Be³⁺ in a harmonic wire, m = 2: finding a lower bound with a short, complete proof

An electron moves at distance r from a charge 4 fixed at the origin, and at distance ρ from the z axis. A harmonic trap centred on the origin has frequency 0 along z and 2.5 across. E is the lowest level with angular momentum 2 about the z axis. In atomic units
  H = −∇²/2 + V, with V = 25ρ²/8 − 4/r.
A large variational calculation gives a computed E, which guides the searches but is not used in the proofs. The task is to prove a lower bound without a basis set, and to find an upper bound.

The configurations are 0 ≤ ρ ≤ r. The lowest state is unique and has no nodes beyond those that its symmetry forces, so it is χ times a function of r and ρ, where χ = (x + iy)². As ∇²χ = 0, ∇²(χf) = χΔf, where Δf = ∇²f + 2∇χ·∇f/χ. Then
  |∇r|² = 1, |∇ρ|² = 1, ∇r·∇ρ = ρ/r, Δr = 6/r, Δρ = 5/ρ.

The local energy of φ = χ exp(−S) is
  W = Hφ/φ = V + ΔS/2 − |∇S|²/2.
For any state ψ of this form, integration by parts gives ⟨ψ|H − W|ψ⟩ = ∫|∇ψ − ψ∇φ/φ|²/2 ≥ 0, so E ≥ inf W (Barta's inequality). Here S must be finite inside the region. It may have cusps, but no kink across a surface, which would add a delta function to W. To be checked by hand, the proof must be short, so allow at most 25 terms in the numerator of W minus a constant, as one fraction in r and ρ. Limits are for ε → 0⁺. Proved bounds are rounded outwards, the window comes from the printed bounds, and its percentage is rounded up.

A beam search adds simple terms to S one at a time, within that limit, with constants sized from the variational calculation. At each step it keeps up to three forms of S, judged by their gap to the computed E and the length of the numerator, and in all it tries about 160. The steps below retrace the winning form, and show in hindsight that all but the last fall short of the final bound. Each new term is compared with others that are picked afterwards, from those that do clearly worse, or from the best few of those that are too long for the search.

Start with S = αr, for which
  W = (3α − 4)/r − α²/2 + 25ρ²/8.
A search over simple configurations finds one that bounds inf W from above.
  At r = 1/ε, ρ = 0 (far away, along the axis), W tends to W₁ = −α²/2.
So inf W ≤ W₁ = −α²/2. Whatever the coefficients, that is at most 0.

Some candidates for a term βf, with all the coefficients optimized (computed):
  f | terms in the numerator | best β | inf W
  ln(2 + ρ) | 9 | 3.1 | 2.8
  ρ⁴/(3 + r²) | 27 | no gain (meaning under about 1% of what is left to gain)
  ρ² | 4 | 0.83 | 3.6
  r²ρ²/(0.5 + r²) | 21 | 0.89 | 3.4
  ρ³/(0.5 + r)² | 30 | no gain
Another candidate within the limit, rρ²/(0.5 + r), does better at this step. But the winning form has f = ρ², for which Δf = 12, so that S = αr + βρ² and
  W = (3α − 4)/r + 6β − α²/2 − 2αβρ²/r + (25 − 16β²)ρ²/8.
A search over simple configurations finds one that bounds inf W from above.
  At r = 1, ρ = 1 (perpendicular to the axis), W is W₁ = −α²/2 − 2αβ − 2β² + 3α + 6β − 7/8.
So inf W ≤ W₁ = 29/8 − (α + 2β − 3)²/2. Whatever the coefficients, that is at most 3.63.

Some candidates for a term γf, with all the coefficients optimized (computed):
  f | terms in the numerator | best γ | inf W
  ρ⁴/(3 + r²) | 33 | 0.27 | 3.73
  ρ²/(2 + r) | 15 | −1.6 | 3.89
  ρ²/(2 + ρ) | 14 | −0.86 | 3.71
  ρ⁴/(r³(2 + r)) | 28 | −0.31 | 3.78
  ln(0.5 + r²) | 12 | −0.46 | 3.69
  ρ³/r² | 11 | −0.18 | 3.82
Another candidate within the limit, ρ²/(3 + r²), does better at this step. But the winning form has f = ρ²/(2 + r), for which Δf = 12/(2 + r) − 10ρ²/(r(2 + r)²) + 2ρ²/(2 + r)³, so that S = αr + βρ² + γρ²/(2 + r) and
  W = (3α − 4)/r + 6β + 25ρ²/8 + 6γ/(2 + r) − 5γρ²/(r(2 + r)²) + γρ²/(2 + r)³ − (α − γρ²/(2 + r)²)²/2 − (2βρ + 2γρ/(2 + r))²/2 − ρ(2βρ + 2γρ/(2 + r))(α − γρ²/(2 + r)²)/r.
A search over simple configurations finds a few that bound inf W from above.
  At r = 2/ε, ρ = 1/ε (far away, at 30° to the axis), ε²W tends to C₁ = 25/8 − 2β², which must not be negative.
  At r = 1, ρ = 1 (perpendicular to the axis), W is W₁ = −α²/2 − 2αβ − 5αγ/9 − 2β² − 10βγ/9 − 25γ²/162 + 3α + 6β + 40γ/27 − 7/8.
  At r = 1, ρ = 0 (along the axis), W is W₂ = −α²/2 + 3α + 6β + 2γ − 4.
So inf W ≤ 7W₁/8 + W₂/8 + C₁/12 = −α²/2 − 7αβ/4 − 35αγ/72 − 23β²/12 − 35βγ/36 − 175γ²/1296 + 3α + 6β + 167γ/108 − 193/192, which is concave. Whatever the coefficients, that is at most 3.9.

Some candidates for a term δf, with all the coefficients optimized (computed):
  f | terms in the numerator | best δ | inf W
  ρ³/(0.5 + r)² | 66 | −0.24 | 3.923
  ln(0.5 + r²) | 27 | −0.41 | 3.933
  r² | 17 | no gain
  ln(2 + r) | 15 | −2.1 | 3.959
  ρ²/(r(2 + r)) | 20 | no gain
The winning form has f = ln(2 + r), for which Δf = 6/(r(2 + r)) − 1/(2 + r)², so that S = αr + βρ² + γρ²/(2 + r) + δ ln(2 + r).
The optimum has α ≈ 2.41, β ≈ 1.14, γ ≈ −1.34 and δ ≈ −2.13. To leave room to round the coefficients, aim for E ≥ 3.95.

Round the coefficients to fractions one at a time, optimizing the rest again. Repeat with larger denominators, and keep the shortest proof found. With S = 12r/5 + 23ρ²/20 − 27ρ²/(20(2 + r)) − 21 ln(2 + r)/10,
  ∂S/∂r = 12/5 − 21/(10(2 + r)) + 27ρ²/(20(2 + r)²) = 3(36 + 50r + 16r² + 9ρ²)/(20(2 + r)²)
  ∂S/∂ρ = 23ρ/10 − 27ρ/(10(2 + r)) = ρ(19 + 23r)/(10(2 + r))
  ΔS = 72/(5r) + 69/5 − 63/(5r(2 + r)) − 81/(5(2 + r)) + 21/(10(2 + r)²) + 27ρ²/(2r(2 + r)²) − 27ρ²/(10(2 + r)³)
Multiply W − 3.95 by D = 800r(2 + r)⁴, which is positive, one part at a time:
  D(V − 3.95) = −51200 − 152960r − 177920r² − 101440r³ + 40000rρ² − 28480r⁴ + 80000r²ρ² − 3160r⁵ + 60000r³ρ² + 20000r⁴ρ² + 2500r⁵ρ²
  DΔS/2 = 51840 + 163680r + 210240r² + 21600ρ² + 135480r³ + 19440rρ² + 43440r⁴ + 4320r²ρ² + 5520r⁵
  D|∇S|²/2 = 9r(36 + 50r + 16r² + 9ρ²)² + 12ρ²(19 + 23r)(2 + r)(36 + 50r + 16r² + 9ρ²) + 4rρ²(19 + 23r)²(2 + r)²
    = 11664r + 32400r² + 16416ρ² + 32868r³ + 62488rρ² + 14400r⁴ + 84092r²ρ² + 4104ρ⁴ + 2304r⁵ + 52764r³ρ² + 7749rρ⁴ + 16376r⁴ρ² + 2484r²ρ⁴ + 2116r⁵ρ²
  N = D(W − 3.95) = 640 − 944r − 80r² + 5184ρ² + 1172r³ − 3048rρ² + 560r⁴ + 228r²ρ² − 4104ρ⁴ + 56r⁵ + 7236r³ρ² − 7749rρ⁴ + 3624r⁴ρ² − 2484r²ρ⁴ + 384r⁵ρ²
W is lowest near r = 1.2, ρ = 1.2, so try simple squares, including some that are small there, along with factors that can't be negative in any configuration, and choose among them by linear programming:
  N = 410ρ²(3 − 2r²)² + 50r(2 − 3r)² + (5 − 4r)²(68 + 295ρ² + 130ρ⁴ + 115rρ⁴)/5 + 300(1 − r)² + 2(344r + 275r² + 2377ρ² + 24r³ + 3642rρ² + 990r²ρ² + 184r³ρ²)(r² − ρ²) + 12r²/5 + 19ρ² + 34r³ + 10r⁴ + 8r⁵ + 4r⁴ρ² + 16r⁵ρ²
In the final forms, every term is a product of squares and of factors that are nonnegative in the allowed ranges, so W ≥ 3.95 everywhere, and E ≥ 3.95.

For an upper bound, try ψ = χP exp(−S), with S = αr and P a polynomial. With the parameters optimized (computed), a constant polynomial gives 4.4860. Add up to three more terms, one at a time, for as long as each closes at least 5% of the gap to the computed E and leaves the working short.
For the first of them, eight candidates are tried. The best, and a few of those that do clearly worse, would give:
  rρ²: 4.3028
  r³: 4.1754
  r² − ρ²: 4.3812
  r²: 4.1896
Keep r³.
The other seven are tried for the next term, and are listed in the same way:
  ρ²: 4.1619
  ρ⁴: 4.0671
  r⁴: 4.1699
  rρ²: 4.1153
Keep ρ⁴.
The other six are tried for the next term, and are listed in the same way:
  r: 4.0588
  r² − ρ²: 4.0665
  r²: 4.0595
  ρ²: 4.0640
Keep r.

Take S = 5r and P = 1 + 20r³ − 9ρ⁴ + 6r. By the variational principle E ≤ ⟨WP² + |∇P|²/2⟩/⟨P²⟩, where ⟨X⟩ is the mean of X with weight |χ|² exp(−2S). Here
  W = V + ΔS/2 − |∇S|²/2 = 11/r − 25/2 + 25ρ²/8
  P² = 1 + 12r + 36r² + 40r³ + 240r⁴ − 18ρ⁴ − 108rρ⁴ + 400r⁶ − 360r³ρ⁴ + 81ρ⁸
  |∇P|²/2 = 18 + 360r² − 216ρ⁴/r + 1800r⁴ − 2160rρ⁴ + 648ρ⁶
Averaged over directions with weight |χ|², ρ² → 6r²/7, ρ⁴ → 16r⁴/21, ρ⁶ → 160r⁶/231, ρ⁸ → 640r⁸/1001 and ρ¹⁰ → 256r¹⁰/429. The radial integral has the weight r⁶, with r from 0 to ∞. Every integrand is then a polynomial times an exponential, and ∫rⁿ exp(−kr) = n!/kⁿ⁺¹.
With the exact means, ⟨P²⟩ ≈ 209.747 and ⟨WP² + |∇P|²/2⟩ ≈ 851.597, which proves E ≤ 4.0602.

Together, 3.95 ≤ E ≤ 4.0602, a window of 0.1102. The continuum for this symmetry starts at 7.5, so the state is bound, and the window is at most 3.3% of its binding energy.